Glauber dynamics of the Ising ferromagnet in a field on the cubic lattice

Every site of the cubic lattice (each site has 6 neighbours) has a spin + or −. A configuration's weight has a factor 3/2 per bond with equal spins and 2 per +. At rate 1 each site is redrawn given the rest. Bound the generator's least nonzero decay rate Δ, for all large periodic systems whose sides are multiples of 6 cells.

All bounds and ranges are rounded outwards (lower limits down, upper ones up). The percentage width comes from the printed bounds.

Dobrushin's bound. A one-site difference between two coupled copies heals at rate 1. It spreads to a neighbour no faster than its influence, the total variation by which it changes that neighbour's law. So Δ ≥ 1 − Σ influence. Throughout, outside neighbours are treated as independent, even if shared or adjacent, which only adds cases. A site's law, as one neighbour (the partner) changes, with one row for each value of its odds:
other neighbours | odds +:− without the partner | P(+) if the partner is +, − | influence (decimals rounded up)
+++++ | 243:16 | 729/761, 81/89 | 0.0479
++++− | 27:4 | 81/89, 9/11 | 90/979
+++−− | 3:1 | 9/11, 2/3 | 5/33
++−−− | 4:3 | 2/3, 8/17 | 10/51
+−−−− | 16:27 | 8/17, 32/113 | 360/1921
−−−−− | 64:243 | 32/113, 128/857 | 0.1339
Here 1 − (6·10/51) is −3/17, so it fails.

Pairs. Minus the generator is a sum H of projectors hₓ = 1 − (conditional average over site x), which commute unless adjacent, so H² ≥ H + Σ{h,h′} over bonds. Also {h,h′} ≥ −c(h + h′), with c the two sites' maximal correlation given the rest. The largest distinct values:
their odds without each other | joint weights | c²
4:3, 4:3 | [[16,8], [8,9]] | 80²/(24·17·24·17) = 100/2601
So the largest c equals the largest influence, and this gains nothing on Dobrushin.

Clusters. A semidefinite program shares the products in H² among the bonds and the connected sets of k sites, so that each set's Σb{h,h′} + Σah is ≥ 0 for every boundary. Then Δ ≥ 1 − Σa, summed over the sets that contain a site.
k | shapes | boundary cases | Δ ≥ (each a constant) | Δ ≥ (each a depends on the neighbours) | unknowns in the latter | seconds
2 | 1 | 21 | fails (≈ −0.18) | fails (≈ −0.0046) | 12 | 0.01
3 | 1 | 126 | fails (≈ −0.17) | 0.0335 | 41 | 0.1
4 | 3 | 830 | fails (≈ −0.12) | 0.0730 | 95 | 6
Without the positive products of non-neighbours, k = 4 gives 0.0226.

Upper bound. Δ ≤ ⟨H²⟩/⟨H⟩ for any test function. Take Σεₓuₓ, with u = 1, −1 on +, − and ε of one sign. With dₓ = hₓuₓ, the ratio is 1 + 2Σ_bonds Re(ε*ε′)⟨dd′⟩/Σ_sites |ε|²⟨d²⟩. Each average lies between its extremes over all boundary conditions of a surrounding patch:
patch | ⟨d²⟩ | ⟨dd′⟩ | Δ ≤
12 sites (0.02 s) | 0.213 to 0.835 | −0.148 to −0.012 | 0.914
14 sites (0.03 s) | 0.215 to 0.815 | −0.144 to −0.012 | 0.912
20 sites (0.7 s) | 0.221 to 0.776 | −0.134 to −0.013 | 0.900
Per cell, the last is 1 + (−6·0.013)/(0.776). So 0.0730 ≤ Δ ≤ 0.900, a width of 92% of the upper bound.